Barta's rule for the spin-1/2 XXZ model on a graph of six sites and ten bonds

The bonds ⟨ij⟩ are 1–2, 1–3, 1–4, 2–4, 2–5, 3–4, 3–5, 3–6, 4–5, 5–6. H = Σ J [SᵢˣSⱼˣ + SᵢʸSⱼʸ + Δ SᵢᶻSⱼᶻ], in the sector whose total Sᶻ is N below its maximum. Does Barta's rule, that E₀ ≥ min Hψ/ψ for positive ψ, apply to the lowest level E₀ of the sector named? Enclose that level.
  (a) N = 3; J = 4; Δ = 1; odd under the site swap (1 2)(3 5) and odd under ↑ ↔ ↓
  (b) N = 3; J = 8 on 3–5, 4 on 1–3, 2–5, 3–6, 5–6 and 16 elsewhere; Δ = −1/2; odd under the site swap (1 2)(3 5) and odd under ↑ ↔ ↓
  (c) N = 3; J = 8 on 1–3, 2–5, 4 on 3–4, 3–5, 4–5 and 16 elsewhere; Δ = 0; odd under the site swap (1 2)(3 5) and odd under ↑ ↔ ↓
  (d) N = 3; J = 8 on 1–3, 2–5, 3–4, 4–5 and 4 elsewhere; Δ = 1; odd under the site swap (1 2)(3 5) and odd under ↑ ↔ ↓

Bounds are rounded outwards (lower ones down, upper ones up). Percentages come from the rounded numbers as printed.

(a) The amplitudes (with their weights) are ψ₁ on ↓↓↓↑↑↑ (4), ψ₂ on ↓↑↓↓↑↑ (4), ψ₃ on ↓↑↓↑↓↑ (4), ψ₄ on ↓↑↑↓↓↑ (4). Configurations unrelated to these vanish in this sector. The weight w counts the configurations that share an amplitude, up to a sign. H is symmetric for the squared norm Σ wψ², and ⟨H⟩ = Σ wψ(Hψ)/Σ wψ². Now
  (Hψ)₁ = −4ψ₁ + 2ψ₂ + 2ψ₃ − 2ψ₄
  (Hψ)₂ = 2ψ₁ + 4ψ₃
  (Hψ)₃ = 2ψ₁ + 4ψ₂ − 6ψ₃ + 4ψ₄
  (Hψ)₄ = −2ψ₁ + 4ψ₃ − 4ψ₄
The rule needs every off-diagonal element of H to be negative or zero. Around ψ₂ → ψ₁ → ψ₃ → ψ₂ the elements are 2, 2, 4. An odd number are positive, and changing the signs of amplitudes keeps the elements' product. So they cannot all be made negative, and the rule does not apply.

For an upper bound, ψ = (−3, −2, 7, −5) has Hψ = (32, 22, −76, 54) and ⟨H⟩ = (−384 − 176 − 2128 − 1080)/(36 + 16 + 196 + 100) = −314/29 ≤ −10.8275. Yet (1, 3, 2, 1) goes to (4, 10, 6, 2), from which the rule would give the false E₀ ≥ 2.

Making every off-diagonal element negative can only lower E₀, as replacing ψ by |ψ| shows, and then the rule holds. That matrix maps (5, 4, 9, 6) to (−58, −46, −104, −70), so E₀ ≥ −35/3 ≥ −11.6667. Completing squares keeps the signs:
  ⟨ψ|H + 11|ψ⟩ = (4/7)(−2ψ₁ + 4ψ₃ + 7ψ₄)² + (4/11)(2ψ₁ + 11ψ₂ + 4ψ₃)² + (4/7469)(186ψ₁ + 97ψ₃)² + (556/97)ψ₁² ≥ 0,
so E₀ ≥ −11.

Hence −11 ≤ E₀ ≤ −10.8275, a gap of 2.5% of the trial energy's depth below the best unsymmetrized configuration (at −4). Numerically (uncertified) E₀ ≈ −10.8284, so the lower bound has over 99% of the slack.

(b) Now
  (Hψ)₁ = −ψ₁ + 8ψ₂ + 2ψ₃ − 8ψ₄
  (Hψ)₂ = 8ψ₁ + 2ψ₂ + 10ψ₃ − 4ψ₄
  (Hψ)₃ = 2ψ₁ + 10ψ₂ − 2ψ₃ + 10ψ₄
  (Hψ)₄ = −8ψ₁ − 4ψ₂ + 10ψ₃ + 4ψ₄
Around ψ₂ → ψ₁ → ψ₃ → ψ₂ the elements are 8, 2, 10, so again the rule does not apply.

For an upper bound, ψ = (−1, −6, 9, −6) has Hψ = (19, 94, −140, 98) and ⟨H⟩ = (−76 − 2256 − 5040 − 2352)/(4 + 144 + 324 + 144) = −221/14 ≤ −15.7857. Yet (1, 3, 3, 1) goes to (21, 40, 36, 14), from which the rule would give the false E₀ ≥ 12.

With its off-diagonal elements made negative, H maps (9, 10, 11, 9) to (−183, −198, −230, −186), so E₀ ≥ −230/11 ≥ −20.9091. Better,
  ⟨ψ|H + 16|ψ⟩ = (8/7)(ψ₁ + 5ψ₂ + 7ψ₃ + 5ψ₄)² + (8/35)(−11ψ₁ − 13ψ₂ + 15ψ₄)² + (8/15)(−4ψ₁ + 3ψ₂)² + (68/3)ψ₁² ≥ 0,
so E₀ ≥ −16.

Hence −16 ≤ E₀ ≤ −15.7857, a gap of 1.7% of the trial energy's depth below the best unsymmetrized configuration (at −3). Numerically E₀ ≈ −15.8037, so the lower bound has 92% of the slack.

(c) Now
  (Hψ)₁ = −2ψ₁ + 8ψ₂ + 4ψ₃ − 8ψ₄
  (Hψ)₂ = 8ψ₁ + 10ψ₃ − 6ψ₄
  (Hψ)₃ = 4ψ₁ + 10ψ₂ − 8ψ₃ + 10ψ₄
  (Hψ)₄ = −8ψ₁ − 6ψ₂ + 10ψ₃
Around ψ₂ → ψ₁ → ψ₃ → ψ₂ the elements are 8, 4, 10, so again the rule does not apply.

For an upper bound, ψ = (−2, −4, 7, −5) has Hψ = (40, 84, −154, 110) and ⟨H⟩ = (−320 − 1344 − 4312 − 2200)/(16 + 64 + 196 + 100) = −1022/47 ≤ −21.7446. Yet (1, 2, 3, 2) goes to (10, 26, 20, 10), from which the rule would give the false E₀ ≥ 5.

With its off-diagonal elements made negative, H maps (8, 9, 12, 9) to (−208, −238, −308, −238), so E₀ ≥ −238/9 ≥ −26.4445. Better,
  ⟨ψ|H + 22|ψ⟩ = (16/5)(5ψ₁ + 2ψ₂ + ψ₃ − 2ψ₄)² + (8/165)(21ψ₂ + 33ψ₃ + 29ψ₄)² + (16/407)(37ψ₂ − 28ψ₄)² + (400/111)ψ₄² ≥ 0,
so E₀ ≥ −22.

Hence −22 ≤ E₀ ≤ −21.7446, a gap of 1.2% of the trial energy's depth below the best unsymmetrized configuration (at 0). Numerically E₀ ≈ −21.7529, so the lower bound has 97% of the slack.

(d) Now
  (Hψ)₁ = −4ψ₁ + 2ψ₂ + 4ψ₃ − 2ψ₄
  (Hψ)₂ = 2ψ₁ + 2ψ₂ + 6ψ₃
  (Hψ)₃ = 4ψ₁ + 6ψ₂ − 8ψ₃ + 6ψ₄
  (Hψ)₄ = −2ψ₁ + 6ψ₃ − 6ψ₄
Around ψ₂ → ψ₁ → ψ₃ → ψ₂ the elements are 2, 4, 6, so again the rule does not apply.

For an upper bound, ψ = (−3, −2, 7, −5) has Hψ = (46, 32, −110, 78) and ⟨H⟩ = (−552 − 256 − 3080 − 1560)/(36 + 16 + 196 + 100) = −454/29 ≤ −15.6551. Yet (1, 3, 2, 1) goes to (8, 20, 12, 4), from which the rule would give the false E₀ ≥ 4.

With its off-diagonal elements made negative, H maps (6, 5, 12, 8) to (−98, −74, −198, −132), so E₀ ≥ −33/2 = −16.5. Better,
  ⟨ψ|H + 16|ψ⟩ = (8/5)(−ψ₁ + 3ψ₃ + 5ψ₄)² + (8/9)(ψ₁ + 9ψ₂ + 3ψ₃)² + (16/135)(17ψ₁ + 9ψ₃)² + (304/27)ψ₁² ≥ 0,
so E₀ ≥ −16.

Hence −16 ≤ E₀ ≤ −15.6551, a gap of 3.6% of the trial energy's depth below the best unsymmetrized configuration (at −6). Numerically E₀ ≈ −15.6569, so the lower bound has over 99% of the slack.